Raising a lower bound a few operators at a time: 4 electrons in 4 orbitals of dimethyl sulfone with its C1–S and S–C3 bonds stretched to 3.10 Å

Dimethyl sulfone (C₂H₆O₂S, SMILES CS(C)(=O)=O, with its heavy atoms numbered from the left), with its C1–S and S–C3 bonds stretched from 1.81 to 3.10 Å. We keep 4 electrons in 4 localized RHF/6-31G orbitals, and freeze the other 46. Filled in the mean field: 1 = sp(S), 2 = σ(C1–S–C3). Empty: 3 = σ*(C1–S), 4 = σ*(S–C3).

Let a_p and b_p remove an up and a down electron from orbital p, and E_pq = a_p†a_q + b_p†b_q. Then H = Σ h_pq E_pq + ½ Σ (pq|rs) (E_pq E_rs − δ_qr E_ps) is defined by these rounded integrals, with h_pq = h_qp and (pq|rs) = (qp|rs) = (rs|pq). Any others are set to zero. That can drop small repulsion integrals. With that and the rounding, this H is only a model of the active space. Energies are in millihartree.
h11 = −1870, h22 = −1173, h33 = −1015, h44 = −992, h13 = 83, h14 = −97, h23 = 122, h24 = 103, h34 = −53
(11|11) = 573, (11|22) = 297, (11|33) = 305, (11|44) = 286, (22|22) = 284, (22|33) = 275, (22|44) = 279, (33|33) = 353, (33|44) = 228, (44|44) = 354
(12|12) = 43, (13|13) = 34, (14|14) = 32, (23|23) = 92, (24|24) = 102, (34|34) = 55
(11|13) = −55, (11|14) = 64, (11|23) = −73, (11|24) = −62, (11|34) = 56, (22|13) = −2, (22|14) = 2, (22|34) = −15, (33|12) = 32, (33|13) = −10, (33|14) = 4, (33|23) = 47, (33|24) = −72, (33|34) = −2, (44|12) = −32, (44|13) = 3, (44|14) = 4, (44|23) = −51, (44|24) = 70
(12|13) = −25, (12|14) = −21, (12|23) = 25, (12|24) = −29, (12|34) = −5, (13|14) = 6, (13|23) = 20, (13|24) = 10, (13|34) = −16, (14|23) = −16, (14|24) = −20, (14|34) = 20, (23|24) = −33, (23|34) = −49, (24|34) = −24

E₀ is the lowest energy of this finite-basis H for 4 electrons with total spin 0. ⟨H⟩ is linear in the moments γ_pq = ⟨E_pq⟩ and Γ(pq|rs) = ⟨E_pq E_rs⟩ − δ_qr γ_ps, the spin-free one- and two-electron reduced density matrices (RDMs). As H is real, we can take the state to be real, with γ_pq = γ_qp and Γ(pq|rs) = Γ(rs|pq) = Γ(qp|sr). Minimizing ⟨H⟩ over all values of the moments that meet a chosen set of necessary conditions is a semidefinite program, and gives a lower bound (the variational 2-RDM method, or bootstrap).

Our operators are the excitations E_pq, the triplet excitations M_pq = √6 b_p†a_q, the singlet pairs S_pq = b_q a_p + b_p a_q, the triplet pairs T_pq = √6 a_q a_p, the hole pairs S† and T†, and c_p = √2 a_p and c†. The square roots only clear fractions. Averaging a state over all directions of its spin leaves γ and Γ unchanged, so we always do so, for trial states too. Then γ and Γ determine the averages of our operators' products. Normal ordering gives
⟨E_pq†E_rs⟩ = δ_pr γ_qs + Γ(qp|rs)
⟨M_pq†M_rs⟩ = 3δ_pr γ_qs − Γ(qp|rs) − 2Γ(qs|rp)
⟨S_pq†S_rs⟩ = Γ(pr|qs) + Γ(ps|qr)
For holes, add 2δ_pq w_rs + 2δ_rs w_pq − δ_ps w_rq − δ_rq w_ps to each Γ(pq|rs), where w = δ − γ.

The N-representability conditions that we impose are:
- Sum rules, two for the number of electrons and one for the total spin: Σ γ_pp = 4, Σ_r Γ(pq|rr) = 3γ_pq and Σ_r Γ(pr|rq) = 0.
- Box bounds: 0 ≤ γ_pp ≤ 2, 0 ≤ Γ(pp|qq) ≤ 4, and any other γ is within ±1 and Γ within ±2.
- ⟨A†A⟩ ≥ 0 for each single operator A above.
- The square O†O has ⟨O†O⟩ ≥ 0 for every real combination O of the operators in a chosen basis, so that their moment matrix ⟨A†B⟩ is positive semidefinite. It has a block for each type of operator, and the constant 1 counts as type E. Complete blocks give the P (S, T), Q (S†, T†) and G (E, M) conditions.

This H is small enough to diagonalize, so we do that first. To make a trial state, we take the main kets of the exact lowest state, and optimize and round their amplitudes. This trial state, which we don't normalize, gives an upper bound. In its kets, pq creates the singlet pair a_p†b_q† + a_q†b_p†, and pp creates a_p†b_p†.
ψ = 200|11 22⟩ − 50|11 44⟩ − 39|11 33⟩ + 35|11 34⟩ + 14|11 23⟩ + 12|11 24⟩ + 8|12 33⟩ − 8|12 44⟩ + 5|14 23⟩ − 5|22 33⟩ − 4|22 44⟩ − 3|13 24⟩ − 3|22 34⟩ + 3|33 44⟩
Its energy is U ≈ −4190.022, and its correlation energy, counted from its first ket, is 63. The orbitals hold 1.99, 1.70, 0.13 and 0.17 electrons, each rounded separately. By the gap we mean U minus the lower bound, and by a gain or loss a rise or fall of the lower bound. We also solve with complete blocks beforehand, and use that bound and E₀ to judge our progress and decide when to stop.

We start with these operators in the basis:
Complete blocks: S, T
The bound is then −4378.8.

At each step we look for single operators or small groups that would rule out the current minimizer, and shortlist them, mainly by cheap estimates that use ψ. We try each candidate by solving again, and keep the one that raises the bound most per operator. Those that we show or work through are picked afterwards: the winner, and a sample that favours large gains and violations. Choices are made before rounding, and ties or very near ties are broken arbitrarily. Gains, losses and computed bounds follow from the rounded gaps, so a very small gain or loss shows as zero. Moments, matrix entries, weights and other diagnostics are each rounded from unrounded values, so they can disagree in the last digits, or show as zero when small. Numbers are computed in floating point unless they are called proved. Proved bounds are rounded outwards, and the windows between them come from the printed numbers, as do percentages. By the minimizer we mean the optimal moments, taken near their analytic centre if they aren't unique.

If a square averages to −v at the minimizer, forcing it up to zero should raise the bound by about kv²/2, where k is its stiffness. A new operator often gains more than that, since it allows other squares too. One extra solve gives the stiffness of every square: 1/k = gᵀ(∇²Φ)⁻¹g, where g is the gradient of that average with respect to the independent moments, and Φ = −μ Σ log det is the interior-point solver's barrier, summed over the blocks and scalar inequalities, at the central path's point with μ = gap/200.

Step 1. The gap is 188.8. We try 22 candidates, and show 10.
(a) The minimizer has Γ(12|12) = −1.62 (0.01 in ψ; coefficient 43 in ⟨H⟩, counting every term with this moment), γ11 = 1.92, γ22 = 1.69, Γ(11|11) = 1.84 and Γ(22|22) = 1.43. For O = S11† + S22†,
⟨O†O⟩ = [4 − 4γ11 + 2Γ(11|11)] + [4 − 4γ22 + 2Γ(22|22)] + 4Γ(12|12) = 0.00 + 0.10 − 6.48 = −6.38, against 0.58 in ψ.
Adding S11† and S22† would give the enlarged matrix the lowest eigenvalue −3.2, whose eigenvector's square has stiffness 29, which suggests a gain of 148. They gain 55.4.
(b) The minimizer has Γ(12|21) = −1.69. For O = E12 + 0.9 E21,
⟨O†O⟩ = [γ22 + Γ(12|21)] + 0.81[γ11 + Γ(12|21)] + 1.8Γ(12|12) = 0.00 + 0.19 − 2.92 = −2.73, against 0.27 in ψ.
Adding E12 and E21 would give eigenvalue −1.5 and stiffness 86, so we expect 97. They gain 51.0.
Gains from other candidates: M12 and M13 → 15.7; M12 and M14 → 9.0; M12 and M21 → 49.5; M14 and M22 → 17.7; S12† and S13† → 19.6; S12† and S14† → 12.2; S12† and S23† → 17.3; S13† and S22† → 7.2.
We keep S11† and S22†.

The dual solution is a certificate: it writes ⟨H⟩ as the bound plus nonnegative terms, such as weighted squares. A term's slack is its value in ψ, so the slacks add up to the gap and show where the bound, or ψ, falls short. In a tight certificate, an operator's square can therefore have a large weight only if the operator nearly annihilates ψ. A certificate's split into squares isn't unique, so squares that we quote in different places can come from different splits.

Step 2. The gap is 133.4. We try 23 candidates, and show 10.
Terms with most slack, taking at most one from each block: the square of S24 − 0.99 S12 − 0.86 S23 + 0.71 S13 + … with weight 37 has 49; the square of T34 − 0.97 T24 + 0.8 T23 + 0.3 T12 + … with weight 32 has 13.
(a) The minimizer has Γ(11|14) = −0.53 (0.01 in ψ; coefficient 128 in ⟨H⟩). For A = E14, B = E11 and C = E22,
⟨A†A⟩ = γ44 + Γ(14|41) = 0.10
⟨A†B⟩ = γ14 + Γ(11|14) = −0.63, ⟨B†B⟩ = γ11 + Γ(11|11) = 3.81
⟨A†C⟩ = Γ(14|22) = 0.08, ⟨B†C⟩ = Γ(11|22) = 2.69, ⟨C†C⟩ = γ22 + Γ(22|22) = 2.54
So O = A + 0.5B − 0.5C has ⟨O†O⟩ = −0.37, against 0.16 in ψ.
Adding E11, E14 and E22 would give eigenvalue −0.24 and stiffness 310, so we expect 8.9. They gain 9.1.
(b) The minimizer has Γ(11|14) = −0.53 (0.01 in ψ; coefficient 128 in ⟨H⟩), γ11 = 1.93, γ14 = −0.10, γ44 = 0.37, Γ(11|11) = 1.87, Γ(11|44) = 0.67 and Γ(14|41) = −0.27. For O = S11† + S14†,
⟨O†O⟩ = [4 − 4γ11 + 2Γ(11|11)] + [2 − γ11 − γ44 + Γ(11|44) + Γ(14|41)] + 2[2Γ(11|14) − 2γ14] = 0.02 + 0.10 − 1.72 = −1.60, against 0.02 in ψ.
Adding S14† would give eigenvalue −0.81 and stiffness 77, so we expect 25. It gains 31.0.
Gains from other candidates: E12, E13 and E42 → 13.6; M11 and M13 → 18.6; M11, M13 and M14 → 32.6; M11, M14 and M22 → 28.9; M13 and M22 → 7.0; M14 and M22 → 10.7; S13† → 22.5; S33† → 4.9.
We keep S14†, which puts a singlet pair into sp(S) and σ*(S–C3). Since S14† puts an electron into the nearly full sp(S), it nearly annihilates ψ, and its square averages to only 0.011 there. The new certificate has S14† in the square of S14† + 0.93 S11† − 0.2 S22†, with weight 42, and its cross terms with S14† supply −33 of the coefficient −58 of Γ(12|42) in ⟨H⟩.

Step 3. The gap is 102.4. We try 22 candidates, and show 8.
The off-diagonal moments that lower the minimizer's energy most, relative to ψ, are Γ(11|24) = 0.64 (0.19 in ψ; coefficient −124 in ⟨H⟩), Γ(11|13) = 0.28 (−0.01 in ψ; coefficient −110 in ⟨H⟩) and Γ(11|14) = −0.17 (0.01 in ψ; coefficient 128 in ⟨H⟩).
The minimizer has Γ(11|13) = 0.28 (−0.01 in ψ; coefficient −110 in ⟨H⟩), γ11 = 1.90, γ13 = −0.01, γ33 = 0.29, Γ(11|11) = 1.84, Γ(11|33) = 0.42 and Γ(13|31) = −0.20. For O = S13† − 0.9 S11†,
⟨O†O⟩ = [2 − γ11 − γ33 + Γ(11|33) + Γ(13|31)] + 0.81[4 − 4γ11 + 2Γ(11|11)] − 1.8[2Γ(11|13) − 2γ13] = 0.03 + 0.06 − 1.04 = −0.95, against 0.01 in ψ.
Adding S13† would give eigenvalue −0.61 and stiffness 160, so we expect 30. It gains 35.6.
Other candidates:
add | lowest eigenvector of the enlarged matrix | eigenvalue −v | eigenvector's square in ψ | k | kv²/2 | gain
E13, E24, E42 | 0.8 E13 + 0.5 E24 + 0.4 E42 | −0.30 | 0.071 | 240 | 11 | 10.6
E13, E42 | 0.9 E13 + 0.3 E42 | −0.13 | 0.14 | 460 | 3.9 | 3.9
M11, M13 | 0.7 M11 + 0.7 M13 | −0.68 | 0.023 | 41 | 9.5 | 8.9
M12, M13, M14 | 0.6 M12 + 0.6 M14 + 0.4 M13 | −0.77 | 0.021 | 77 | 23 | 24.0
M13, M22 | 0.7 M13 − 0.7 M22 | −0.56 | 0.048 | 81 | 13 | 13.0
S12† | 0.7 S12† − 0.7 S14† + 0.2 S22† − 0.06 S11† | −0.37 | 0.031 | 130 | 8.9 | 14.3
S23† | 0.8 S11† − 0.6 S23† − 0.2 S14† + 0.2 S22† | −0.36 | 0.089 | 50 | 3.2 | 3.1
We keep S13†, which puts a singlet pair into sp(S) and σ*(C1–S). Since S13† puts an electron into the nearly full sp(S), it nearly annihilates ψ, and its square averages to only 0.0088 there. The new certificate has S13† in the square of S14† + 0.85 S11† − 0.84 S13† − 0.34 S22†, with weight 43, and its cross terms with S13† supply 123 of the coefficient 166 of γ13 in ⟨H⟩.

Step 4. The gap is 66.8. We try 22 candidates, and show 7.
(a) The minimizer has Γ(11|23) = 0.50 (0.22 in ψ; coefficient −146 in ⟨H⟩) and Γ(12|31) = 0.06 (−0.11 in ψ; coefficient −50 in ⟨H⟩). For A = S12† and B = S13†,
⟨A†A⟩ = 2 − γ11 − γ22 + Γ(11|22) + Γ(12|21) = 0
⟨A†B⟩ = −γ23 + Γ(11|23) + Γ(12|31) = 0.42, ⟨B†B⟩ = 2 − γ11 − γ33 + Γ(11|33) + Γ(13|31) = 0.20
So O = A − 0.8B has ⟨O†O⟩ = −0.54, against 0.017 in ψ.
Adding S12† would give eigenvalue −0.46 and stiffness 13, so we expect 1.4. It gains 20.4.
(b) The minimizer has Γ(12|31) = 0.06 (−0.11 in ψ; coefficient −50 in ⟨H⟩), γ22 = 1.69, γ23 = 0.14, γ33 = 0.23, Γ(12|21) = −1.69 and Γ(13|31) = −0.04. For O = E12 − 0.6 E13,
⟨O†O⟩ = [γ22 + Γ(12|21)] + 0.36[γ33 + Γ(13|31)] − 1.2[γ23 + Γ(12|31)] = 0.000 + 0.068 − 0.240 = −0.172, against 0.017 in ψ.
Adding E12 and E13 would give eigenvalue −0.12 and stiffness 300, so we expect 2.2. They gain 1.0.
(c) The minimizer has Γ(12|13) = 0.28 (0.00 in ψ; coefficient −50 in ⟨H⟩), Γ(11|11) = 1.79 (1.98 in ψ), γ11 = 1.88, Γ(22|33) = 0.09 and Γ(23|32) = 0.02. For O = S11† − 0.9 S23†,
⟨O†O⟩ = [4 − 4γ11 + 2Γ(11|11)] + 0.81[2 − γ22 − γ33 + Γ(22|33) + Γ(23|32)] − 3.6Γ(12|13) = 0.06 + 0.15 − 1.01 = −0.80, against 0.14 in ψ.
Adding S23† would give eigenvalue −0.49 and stiffness 80, so we expect 10. It gains 10.9.
Gains from other candidates: M13 and M21 → 3.4; M14 and M21 → 1.7; S33† → 3.7; S44† → 4.5.
We keep S12†, which puts a singlet pair into sp(S) and σ(C1–S–C3).

Step 5. The gap is 46.4. We try 22 candidates, and show 9.
Slack in each block or other part of the certificate, leaving out any that rounds to zero: single operators 0.2, S 23.1, S† 8.6, T 14.5.
(a) The minimizer has Γ(12|13) = 0.32 (0.00 in ψ; coefficient −50 in ⟨H⟩), γ11 = 1.90, γ22 = 1.59, γ33 = 0.23, Γ(11|11) = 1.85, Γ(22|33) = 0.10 and Γ(23|32) = 0.05. For O = S11† − 0.8 S23†,
⟨O†O⟩ = [4 − 4γ11 + 2Γ(11|11)] + 0.64[2 − γ22 − γ33 + Γ(22|33) + Γ(23|32)] − 3.2Γ(12|13) = 0.10 + 0.21 − 1.02 = −0.71, against 0.11 in ψ.
Adding S23† would give eigenvalue −0.49 and stiffness 110, so we expect 13. It gains 12.2.
(b) The minimizer has Γ(12|14) = 0.27 (0.00 in ψ; coefficient −42 in ⟨H⟩), γ44 = 0.27, Γ(22|44) = 0.07 and Γ(24|42) = 0.03. For O = S11† − 0.9 S24†,
⟨O†O⟩ = [4 − 4γ11 + 2Γ(11|11)] + 0.81[2 − γ22 − γ44 + Γ(22|44) + Γ(24|42)] − 3.6Γ(12|14) = 0.10 + 0.19 − 0.97 = −0.68, against 0.11 in ψ.
Adding S24† would give eigenvalue −0.43 and stiffness 100, so we expect 9.2. It gains 10.3.
(c) The minimizer has Γ(13|24) = −0.47 (−0.09 in ψ; coefficient 20 in ⟨H⟩), Γ(13|31) = −0.12, Γ(13|42) = −0.04 and Γ(24|24) = −0.42. For O = E13 + 0.5 E24 + 0.4 E42,
⟨O†O⟩ = [γ33 + Γ(13|31)] + 0.25[γ44 + Γ(24|42)] + 0.16[γ22 + Γ(24|42)] + Γ(13|42) + 0.8Γ(13|24) + 0.4Γ(24|24) = 0.110 + 0.075 + 0.259 − 0.040 − 0.376 − 0.168 = −0.140, against 0.10 in ψ.
Adding E13, E24 and E42 would give eigenvalue −0.10 and stiffness 350, so we expect 1.8. They gain 2.3.
Gains from other candidates: E12 and E24 → 1.7; E12 and E31 → 1.9; E13, E14 and E21 → 6.8; M13, M14 and M21 → 6.1; S34† → 3.8; S44† → 5.3.
We keep S23†, which puts a singlet pair into σ(C1–S–C3) and σ*(C1–S).

Step 6. The gap is 34.2. We try 22 candidates, and show 10.
Terms with most slack: the square of S24 − 0.77 S33 − 0.62 S44 − 0.39 S22 + … with weight 44 has 10; the square of T34 + 0.4 T23 − 0.28 T24 + 0.22 T12 + … with weight 54 has 9; the square of S13† − 0.78 S14† + 0.72 S22† + 0.62 S11† + … with weight 16 has 6.
(a) The minimizer has Γ(14|23) = 0.48 (0.11 in ψ; coefficient −32 in ⟨H⟩), Γ(12|32) = −0.10 (0.00 in ψ; coefficient 50 in ⟨H⟩), Γ(12|14) = 0.21 (0.00 in ψ; coefficient −42 in ⟨H⟩), γ11 = 1.93, γ22 = 1.64, γ33 = 0.18, Γ(12|21) = −1.64, Γ(14|41) = −0.16 and Γ(23|32) = 0.00. For O = E12 + 0.8 E23 − 0.3 E41,
⟨O†O⟩ = [γ22 + Γ(12|21)] + 0.64[γ33 + Γ(23|32)] + 0.09[γ11 + Γ(14|41)] + 1.6Γ(12|32) − 0.6Γ(12|14) − 0.48Γ(14|23) = 0.00 + 0.12 + 0.16 − 0.16 − 0.13 − 0.23 = −0.24, against 0.21 in ψ.
Adding E12, E23 and E41 would give eigenvalue −0.15 and stiffness 330, so we expect 3.7. They gain 4.8.
(b) The minimizer has γ44 = 0.26, Γ(11|11) = 1.88, Γ(22|44) = 0.05 and Γ(24|42) = 0.02. For O = S11† − 0.9 S24†,
⟨O†O⟩ = [4 − 4γ11 + 2Γ(11|11)] + 0.81[2 − γ22 − γ44 + Γ(22|44) + Γ(24|42)] − 3.6Γ(12|14) = 0.04 + 0.14 − 0.76 = −0.58, against 0.11 in ψ.
Adding S24† would give eigenvalue −0.38 and stiffness 65, so we expect 4.7. It gains 7.5.
(c) The minimizer has γ22 = 1.637 (1.70 in ψ) and Γ(12|21) = −1.635. For O = E12 − 0.1 E41,
⟨O†O⟩ = [γ22 + Γ(12|21)] + 0.01[γ11 + Γ(14|41)] − 0.2Γ(12|14) = 0.002 + 0.018 − 0.042 = −0.022, against 0.031 in ψ.
Adding E12 and E41 would give eigenvalue −0.023 and stiffness 1200, so we expect 0.3. They gain 0.3.
Gains from other candidates: E12 and E21 → 0.5; E12 and E24 → 0.7; E14 and E21 → 0.2; E14, E21 and E32 → 3.6; M12, M14 and M21 → 2.0; M14, M21 and M42 → 1.5; S44† → 6.4.
We keep S24†, which puts a singlet pair into σ(C1–S–C3) and σ*(S–C3).

Step 7. The gap is 26.74. We try 22 candidates, and show 12.
(a) The minimizer has Γ(11|11) = 1.892 (1.98 in ψ), Γ(12|12) = −0.078 (0.01 in ψ; coefficient 43 in ⟨H⟩), Γ(13|13) = −0.183 (−0.05 in ψ; coefficient 34 in ⟨H⟩), γ11 = 1.934, γ22 = 1.67, γ33 = 0.18, Γ(22|22) = 1.66, Γ(23|23) = −0.39 and Γ(33|33) = 0.14. For O = S11† + 0.4 S22† + 0.2 S33†,
⟨O†O⟩ = [4 − 4γ11 + 2Γ(11|11)] + 0.16[4 − 4γ22 + 2Γ(22|22)] + 0.04[4 − 4γ33 + 2Γ(33|33)] + 1.6Γ(12|12) + 0.8Γ(13|13) + 0.32Γ(23|23) = 0.048 + 0.102 + 0.142 − 0.125 − 0.146 − 0.125 = −0.104, against 0.11 in ψ.
Adding S33† would give eigenvalue −0.13 and stiffness 380, so we expect 3.2. It gains 4.37.
(b) The minimizer has Γ(12|32) = −0.075 (0.00 in ψ; coefficient 50 in ⟨H⟩), γ22 = 1.672 (1.704 in ψ), Γ(11|22) = 3.313, Γ(12|21) = −1.664, Γ(22|33) = 0.02 and Γ(23|32) = 0.00. For O = M12 − 0.4 M23,
⟨O†O⟩ = [3γ22 − 2Γ(11|22) − Γ(12|21)] + 0.16[3γ33 − 2Γ(22|33) − Γ(23|32)] + 2.4Γ(12|32) = 0.054 + 0.080 − 0.180 = −0.046, against 0.072 in ψ.
Adding M12 and M23 would give eigenvalue −0.040 and stiffness 220, so we expect 0.18. They gain 0.19.
Gains from other candidates: E12 and E23 → 0.15; E13, E24 and E42 → 3.64; E13 and E42 → 0.35; E14, E23 and E32 → 3.63; E14, E24 and E32 → 3.09; M12, M23 and M32 → 1.25; M12, M24 and M42 → 2.18; S33†, S34† and S44† → 13.03; S33† and S44† → 9.42; S44† → 5.22.
We keep S44†, which puts a singlet pair into σ*(S–C3). To see why S22† and S44† go together, note that S22†|11 44⟩ = S44†|11 22⟩. These kets have amplitudes −50 and 200 in ψ, so they cancel in S22† + 0.25 S44†. Its square averages to 0.34 in ψ, against 0.54 for S22† alone. The new certificate has S44† in the square of S12† − 0.8 S11† − 0.77 S13† − 0.61 S22† − 0.27 S44† + …, with weight 22, and its cross terms with S44† supply 18 of the coefficient 32 of Γ(14|14) in ⟨H⟩.

Step 8. The gap is 21.52. We try 16 candidates, and show 9.
Terms with most slack: the square of T34 + 0.17 T12 − 0.12 T24 + 0.11 T23 + … with weight 74 has 7; the square of S33 − 0.43 S24 + 0.33 S22 + 0.31 S44 + … with weight 61 has 4.4.
Off the diagonal, the energy is lowered most by Γ(14|23) = 0.45 (0.11 in ψ; coefficient −32 in ⟨H⟩), Γ(23|23) = −0.40 (−0.33 in ψ; coefficient 92 in ⟨H⟩), Γ(11|14) = −0.04 (0.01 in ψ; coefficient 128 in ⟨H⟩) and Γ(13|24) = −0.41 (−0.09 in ψ; coefficient 20 in ⟨H⟩).
add | eigenvector | −v | in ψ | k | kv²/2 | gain
E12, E24 | E12 − 0.3 E24 | −0.010 | 0.027 | 1000 | 0.05 | 0.06
E13, E31, E42 | E13 + 0.2 E42 + 0.1 E31 | −0.058 | 0.070 | 900 | 1.5 | 2.00
E13, E42 | E13 + 0.2 E42 | −0.034 | 0.059 | 1200 | 0.69 | 0.91
E14, E24, E32 | 0.9 E14 + 0.4 E24 − 0.3 E32 | −0.078 | 0.050 | 1100 | 3.3 | 4.70
M12, M24 | 0.9 M12 + 0.3 M24 | −0.030 | 0.063 | 350 | 0.16 | 0.19
M12, M24, M42 | 0.8 M12 + 0.6 M24 − 0.2 M42 | −0.12 | 0.073 | 280 | 2.0 | 2.04
M13, M22, M32 | 0.9 M22 − 0.5 M13 + 0.1 M32 | −0.0085 | 0.032 | 250 | 0.01 | 0.01
S33† | 0.7 S11† + 0.5 S22† + 0.3 S12† + 0.2 S33† + … | −0.15 | 0.077 | 360 | 4.1 | 4.20
S34† | 0.7 S14† − 0.5 S22† − 0.4 S13† + 0.2 S34† + … | −0.044 | 0.051 | 1400 | 1.4 | 1.63
We keep S33†, which puts a singlet pair into σ*(C1–S). The new certificate has S33† in the square of S11† − 0.65 S24† + 0.55 S22† + 0.24 S33† + …, with weight 22, and its cross terms with S33† supply 21 of the coefficient 34 of Γ(13|13) in ⟨H⟩.

Step 9. The gap is 17.32. We try 10 candidates, and show 6.
(a) The minimizer has Γ(14|23) = 0.41 (0.11 in ψ; coefficient −32 in ⟨H⟩), γ22 = 1.70, γ33 = 0.16, γ44 = 0.19, Γ(14|32) = 0.03, Γ(14|41) = −0.14, Γ(23|23) = −0.40 and Γ(23|32) = 0.00. For O = E14 − 0.6 E23 − 0.4 E32,
⟨O†O⟩ = [γ44 + Γ(14|41)] + 0.36[γ33 + Γ(23|32)] + 0.16[γ22 + Γ(23|32)] − 1.2Γ(14|32) − 0.8Γ(14|23) + 0.48Γ(23|23) = 0.050 + 0.058 + 0.272 − 0.036 − 0.328 − 0.192 = −0.176, against 0.10 in ψ.
Adding E14, E23 and E32 would give eigenvalue −0.11 and stiffness 640, so we expect 3.9. They gain 5.90.
(b) The minimizer has Γ(11|14) = −0.03 (0.01 in ψ; coefficient 128 in ⟨H⟩) and Γ(11|11) = 1.94 (1.98 in ψ). For A = S14†, B = S11†, C = S22† and D = S34†,
⟨A†A⟩ = 2 − γ11 − γ44 + Γ(11|44) + Γ(14|41) = 0.025
⟨A†B⟩ = −2γ14 + 2Γ(11|14) = −0.026, ⟨B†B⟩ = 4 − 4γ11 + 2Γ(11|11) = 0.058
⟨A†C⟩ = 2Γ(12|42) = 0.060, ⟨B†C⟩ = 2Γ(12|12) = 0.018, ⟨C†C⟩ = 4 − 4γ22 + 2Γ(22|22) = 0.59
⟨A†D⟩ = −γ13 + Γ(13|44) + Γ(14|43) = −0.067, ⟨B†D⟩ = 2Γ(13|14) = −0.13, ⟨C†D⟩ = 2Γ(23|24) = 0.46, ⟨D†D⟩ = 2 − γ33 − γ44 + Γ(33|44) + Γ(34|43) = 1.73
So O = A + 0.7B − 0.2C + 0.1D has ⟨O†O⟩ = −0.021, against 0.020 in ψ.
Adding S34† would give eigenvalue −0.078 and stiffness 1100, so we expect 3.3. It gains 3.61.
Gains from other candidates: E13, E23 and E42 → 2.49; E14 and E32 → 1.47; M12, M23 and M32 → 0.37; M12, M24 and M42 → 0.56.
We keep S34†, which puts a singlet pair into σ*(C1–S) and σ*(S–C3). Note that S22†|11 34⟩ = 2 S34†|11 22⟩. These kets have amplitudes 35 and 200 in ψ, so they cancel in S22† − 0.35 S34†. Its square averages to 0.35 in ψ, against 0.54 for S22† alone. The new certificate has S34† in the square of S22† − 0.42 S14† + 0.33 S13† − 0.3 S34† + …, with weight 46, and its cross terms with S34† supply −54 of the coefficient −66 of Γ(23|24) in ⟨H⟩.

Step 10. The gap is 13.71. We try 13 candidates, and show 5.
Off the diagonal, the energy is lowered most by Γ(14|23) = 0.38 (0.11 in ψ; coefficient −32 in ⟨H⟩), Γ(23|23) = −0.39 (−0.33 in ψ; coefficient 92 in ⟨H⟩) and Γ(13|24) = −0.35 (−0.09 in ψ; coefficient 20 in ⟨H⟩).
add | eigenvector | −v | in ψ | k | kv²/2 | gain
E13, E24, E42 | 0.8 E13 + 0.5 E24 + 0.3 E42 | −0.10 | 0.037 | 830 | 4.2 | 5.76
E13, E42 | E13 + 0.2 E42 | −0.024 | 0.039 | 2000 | 0.58 | 0.77
E14, E23, E32 | 0.8 E14 − 0.5 E23 − 0.3 E32 | −0.095 | 0.044 | 880 | 4.0 | 6.05
E14, E24, E32 | 0.9 E14 + 0.3 E24 − 0.2 E32 | −0.060 | 0.033 | 1300 | 2.3 | 3.77
E14, E32, E41 | E14 − 0.2 E32 + 0.06 E41 | −0.042 | 0.044 | 1500 | 1.3 | 1.77
We keep E14, E23 and E32. The new certificate has E32 in the square of E14 − 0.35 E23 − 0.21 E32, with weight 106, and its cross terms with E32 supply 16 of the coefficient 92 of Γ(23|23) in ⟨H⟩.

Step 11. The gap is 7.66. We try 22 candidates, and show 9.
Slack by part: E 1.9, S 1.7, S† 1.8, T 2.3.
(a) The minimizer has Γ(13|24) = −0.32 (−0.09 in ψ; coefficient 20 in ⟨H⟩), γ22 = 1.71, γ33 = 0.143, Γ(13|31) = −0.117 and Γ(24|42) = 0.00. For O = E13 + 0.2 E42,
⟨O†O⟩ = [γ33 + Γ(13|31)] + 0.04[γ22 + Γ(24|42)] + 0.4Γ(13|24) = 0.026 + 0.068 − 0.128 = −0.034, against 0.040 in ψ.
Adding E13 and E42 would give eigenvalue −0.051 and stiffness 1000, so we expect 1.3. They gain 1.74, and separately they gain 0.36 and 0.02.
(b) The minimizer has γ44 = 0.18, Γ(13|42) = −0.005 and Γ(24|24) = −0.44. For O = E13 + 0.6 E24 + 0.3 E42,
⟨O†O⟩ = [γ33 + Γ(13|31)] + 0.36[γ44 + Γ(24|42)] + 0.09[γ22 + Γ(24|42)] + 1.2Γ(13|42) + 0.6Γ(13|24) + 0.36Γ(24|24) = 0.026 + 0.065 + 0.154 − 0.006 − 0.192 − 0.158 = −0.111, against 0.034 in ψ.
Adding E13, E24 and E42 would give eigenvalue −0.084 and stiffness 700, so we expect 2.5. They gain 3.11, and separately they gain 0.36, 0.15 and 0.02.
(c) The minimizer has Γ(33|33) = 0.097 (0.071 in ψ) and Γ(33|34) = −0.045 (−0.057 in ψ; coefficient −4 in ⟨H⟩). For A = M33, B = M34 and C = M32,
⟨A†A⟩ = 3γ33 − 3Γ(33|33) = 0.139
⟨A†B⟩ = 3γ34 − 3Γ(33|34) = −0.194, ⟨B†B⟩ = 3γ44 − 2Γ(33|44) − Γ(34|43) = 0.37
⟨A†C⟩ = 3γ23 − 3Γ(23|33) = 0.49, ⟨B†C⟩ = 3γ24 − Γ(23|34) − 2Γ(24|33) = 0.24, ⟨C†C⟩ = 3γ22 − 2Γ(22|33) − Γ(23|32) = 5.09
So O = A + 0.6B − 0.1C has ⟨O†O⟩ = −0.037, against 0.029 in ψ.
Adding M32, M33 and M34 would give eigenvalue −0.030 and stiffness 990, so we expect 0.45. They gain 0.50.
Gains from other candidates: E11 → 0.64; E13 → 0.36; E13, E41 and E42 → 2.69; E22 and E41 → 1.74; E24 → 0.15; E41 → 1.02.
We keep E13, E24 and E42. Note that E24|11 44⟩ = E42|11 22⟩. These kets have amplitudes −50 and 200 in ψ, so they cancel in E24 + 0.25 E42. Its square averages to 0.073 in ψ, against 0.18 for E24 alone. The new certificate has E42 in the square of E13 + 0.58 E24 + 0.3 E42 − 0.26 E23 + …, with weight 43.

Step 12. The gap is 4.55. We try 18 candidates, and show 7.
Slack by part: single operators 0.05, E 1.22, S 0.44, S† 1.31, T 1.53.
Off the diagonal, the energy is lowered most by Γ(14|23) = 0.20 (0.11 in ψ; coefficient −32 in ⟨H⟩), Γ(23|23) = −0.360 (−0.328 in ψ; coefficient 92 in ⟨H⟩) and Γ(11|23) = 0.244 (0.224 in ψ; coefficient −146 in ⟨H⟩).
add | eigenvector | −v | in ψ | k | kv²/2 | gain
E11, E31 | 0.7 E13 + 0.6 E24 + 0.2 E23 + 0.2 E42 + … | −0.020 | 0.013 | 2900 | 0.58 | 1.04
E11, E31, E41 | 0.6 E23 + 0.5 E24 − 0.4 E14 + 0.4 E13 + … | −0.032 | 0.014 | 1700 | 0.87 | 1.65
E11, E33, E41 | 0.7 E23 − 0.6 E14 + 0.2 E24 + 0.2 E32 + … | −0.027 | 0.013 | 2000 | 0.73 | 1.23
E11, E41 | 0.7 E23 − 0.6 E14 + 0.2 E24 + 0.2 E32 + … | −0.023 | 0.014 | 2600 | 0.69 | 1.08
E31 | 0.7 E13 + 0.6 E24 + 0.2 E42 + 0.09 E31 + … | −0.011 | 0.0092 | 8800 | 0.53 | 0.53
E33 | 0.8 E14 − 0.4 E23 + 0.2 E24 − 0.06 E33 + … | −0.00077 | 0.0077 | 35000 | 0.01 | 0.03
E41 | 0.7 E14 − 0.6 E23 − 0.2 E32 + 0.09 E41 + … | −0.011 | 0.012 | 7500 | 0.45 | 0.53
We keep E11, E31 and E41.

Step 13. The gap is 2.895. We try 13 candidates, and show 7.
(a) The minimizer has Γ(12|31) = −0.132 (−0.112 in ψ; coefficient −50 in ⟨H⟩) and Γ(12|41) = −0.114 (−0.096 in ψ; coefficient −42 in ⟨H⟩). For A = E12, B = E13 and C = E14,
⟨A†A⟩ = γ22 + Γ(12|21) = 0.0053
⟨A†B⟩ = γ23 + Γ(12|31) = −0.0062, ⟨B†B⟩ = γ33 + Γ(13|31) = 0.0185
⟨A†C⟩ = γ24 + Γ(12|41) = −0.0058, ⟨B†C⟩ = γ34 + Γ(13|41) = −0.0090, ⟨C†C⟩ = γ44 + Γ(14|41) = 0.0212
So O = A + 0.5B + 0.5C has ⟨O†O⟩ = −0.0013, against 0.015 in ψ.
Adding E12 would give eigenvalue −0.0048 and stiffness 20000, so we expect 0.23. It gains 0.305.
(b) The minimizer has Γ(12|31) = −0.132 (−0.112 in ψ; coefficient −50 in ⟨H⟩) and γ22 = 1.692 (1.704 in ψ). For A = E12, B = E13, C = E33 and D = E42,
⟨A†A⟩ = γ22 + Γ(12|21) = 0.0053
⟨A†B⟩ = γ23 + Γ(12|31) = −0.0062, ⟨B†B⟩ = γ33 + Γ(13|31) = 0.0185
⟨A†C⟩ = Γ(12|33) = −0.029, ⟨B†C⟩ = Γ(13|33) = −0.004, ⟨C†C⟩ = γ33 + Γ(33|33) = 0.22
⟨A†D⟩ = Γ(12|24) = −0.009, ⟨B†D⟩ = Γ(13|24) = −0.131, ⟨C†D⟩ = Γ(24|33) = 0.02, ⟨D†D⟩ = γ22 + Γ(24|42) = 1.70
So O = A + 0.6B + 0.1C + 0.05D has ⟨O†O⟩ = −0.0039, against 0.010 in ψ.
Adding E12 and E33 would give eigenvalue −0.0082 and stiffness 23000, so we expect 0.77. They gain 0.966, and separately they gain 0.305 and 0.171.
Gains from other candidates: the constant → 0.111; E12, E34 and E43 → 1.014; E12, E34 and E44 → 1.168; E21 → 0.059; E44 → 0.211.
We keep E12 and E33. The new certificate has E33 in the square of E23 + 0.9 E12 + 0.34 E13 + 0.26 E33 + 0.16 E32 + …, with weight 71, and its cross terms with E33 supply 43 of the coefficient 94 of Γ(23|33) in ⟨H⟩.

Step 14. The gap is 1.929. We try 9 candidates, and show 5.
Slack by part: E 0.49, S 0.43, S† 0.56, T 0.45.
add | eigenvector | −v | in ψ | k | kv²/2 | gain
E21 | 0.7 E23 − 0.5 E13 − 0.4 E14 + 0.07 E21 + … | −0.0016 | 0.0025 | 52000 | 0.067 | 0.075
E22, E34 | 0.7 E14 + 0.4 E12 − 0.3 E24 − 0.3 E34 + … | −0.0071 | 0.0014 | 7500 | 0.19 | 0.270
E34 | 0.9 E14 − 0.3 E34 − 0.2 E33 + 0.1 E12 + … | −0.0036 | 0.0035 | 11000 | 0.071 | 0.082
E43 | 0.7 E24 − 0.6 E12 − 0.3 E14 − 0.2 E43 + … | −0.0029 | 0.0028 | 28000 | 0.12 | 0.141
E44 | 0.7 E24 − 0.6 E12 + 0.3 E13 + 0.2 E44 + … | −0.0057 | 0.0013 | 22000 | 0.36 | 0.449
We keep E44, which counts the electrons in σ*(S–C3).

Step 15. The gap is 1.480. We try 12 candidates, and show 7.
Terms with most slack: the square of T24 − 0.36 T13 − 0.33 T14 + 0.2 T23 + … with weight 25 has 0.24; the square of S34 + 0.47 S33 − 0.41 S23 − 0.39 S24 + … with weight 76 has 0.24; the square of S11† + 0.39 S14† − 0.1 S13† − 0.1 S23† + … with weight 95 has 0.22.
add | eigenvector | −v | in ψ | k | kv²/2 | gain
1 | 0.7 E23 + 0.4 E13 + 0.4 E12 − 0.2 + … | −0.00020 | 0.00066 | 230000 | 0.005 | 0.015
E21 | 0.5 E13 + 0.5 E14 + 0.4 E24 − 0.05 E21 + … | −0.00056 | 0.0015 | 220000 | 0.034 | 0.043
E21, E34, E43 | 0.6 E12 − 0.4 E43 − 0.4 E44 + 0.4 E33 + … | −0.0044 | 0.0025 | 18000 | 0.17 | 0.395
E34 | 0.8 E23 − 0.5 E12 + 0.2 E13 − 0.09 E34 + … | −0.00029 | 0.0020 | 13000 | 0.001 | 0.007
E34, E43 | 0.8 E12 − 0.3 E43 − 0.3 E44 + 0.3 E33 + … | −0.0020 | 0.0052 | 31000 | 0.062 | 0.122
E43 | 0.9 E12 + 0.3 E23 − 0.2 E44 − 0.2 E43 + … | −0.0010 | 0.0030 | 71000 | 0.036 | 0.073
M12, M44 | M12 + 0.2 M44 | −0.00046 | 0.0073 | 5500 | 0.001 | 0.001
We keep E21, E34 and E43.

With 25 operators added, the bound is −4191.107 and the gap is 1.085. We stop here, because little is left to gain in this way.

To judge what completing one block would gain, we can add up kv²/2 over the negative eigenvectors that it would have at the last minimizer:
block | lowest eigenvalue | Σ kv²/2 | gain
E | −0.00055 | 0.008 | 0.024
M | −0.050 | 0.34 | 0.225
T† | 0 | 0 | 0.000
Completing every block, which gives all of P, Q and G, would leave a gap of 0.850. Adding the T1 and T2 conditions as well, ⟨O†O + OO†⟩ ≥ 0 for every cubic O, would leave 0.240.

To see which of the first 14 choices still matter, we take each out of the final basis in turn:
operators | gain when added | loss if removed now
S11†, S22† | 55.4 | 8.22
S14† | 31.0 | 3.50
S13† | 35.6 | 2.86
S12† | 20.4 | 1.561
S23† | 12.2 | 0.687
S24† | 7.5 | 0.426
S44† | 5.22 | 0.759
S33† | 4.20 | 0.985
S34† | 3.61 | 0.176
E14, E23, E32 | 6.05 | 4.71
E13, E24, E42 | 3.11 | 4.20
E11, E31, E41 | 1.65 | 1.761
E12, E33 | 0.966 | 0.861
E44 | 0.449 | 0.600

A cheaper search takes the candidate with the highest score per operator at each step, without trying the others. Let −v be the lowest eigenvalue that the candidate's block would have at the minimizer, and s the average in ψ of that eigenvector's square. To offset the factors √6, we divide the violations in blocks M, T and T† by 3 before comparing them. From the same start, each score picks up to 13 operators, and stops sooner if it finds no candidate that fits. These are its picks, and the gap after each:
By the violation v: S11† and S22† → 133.4; S14† → 102.4; S13† → 66.8; S23† → 55.9; S12† → 34.2; S24† → 26.74; S44† → 21.52; S33† → 17.32; S34† → 13.71; E13, E24 and E42 → 7.95.
By the relative violation v/(v + s): S11† and S13† → 172.0; S12† → 148.9; S14† → 97.9; S22† → 46.4; S24† → 36.1; S23† → 26.74; S44† → 21.52; S33† → 17.32; S34† → 13.71; E13, E24 and E42 → 7.95.
By their product v²/(v + s): S11† and S22† → 133.4; S14† → 102.4; S13† → 66.8; S12† → 46.4; S23† → 34.2; S24† → 26.74; S44† → 21.52; S33† → 17.32; S34† → 13.71; E13, E24 and E42 → 7.95.
By the estimate kv²/2, capped at gap × v/(v + s): S11† and S22† → 133.4; S14† → 102.4; S13† → 66.8; S23† → 55.9; S24† → 42.6; S44† → 38.9; S12† → 21.52; S33† → 17.32; S34† → 13.71; E14, E23 and E32 → 7.66.
The search above left 7.66 after 13 operators.

The sum-of-squares certificate for the conditions that we chose, rounded to rational numbers and verified in exact arithmetic, proves E₀ ≥ −4191.108. These are some of its main squares:
weight | operator | slack
87 | S34 − 0.49 S23 − 0.26 S24 − 0.15 S22 + … | 0.12
75 | E14 − 0.57 E23 − 0.42 E24 − 0.36 E13 + … | 0.07
64 | E12 + 0.6 E33 − 0.59 E43 − 0.56 E44 + … | 0.34
49 | E24 + 0.58 E13 + 0.26 E42 + 0.2 E44 + … | 0.03
38 | S44 + 0.93 S33 + 0.44 S22 − 0.11 S23 + … | 0.06
33 | E23 + 0.22 E32 − 0.18 E42 + 0.17 E13 + … | 0.03
Note that S34|11 34⟩ = S22|11 22⟩. These kets have amplitudes 35 and 200 in ψ, so they cancel in S34 − 0.17 S22. Its square averages to 0.0013 in ψ, against 0.10 for S34 alone.

With the trial state, we have proved −4191.108 ≤ E₀ ≤ −4190.022, a window of 1.086, or 1.7% of ψ's correlation energy. Our earlier diagonalization gave E₀ ≈ −4190.263, so the lower bound is off by 0.845 and the upper by 0.241.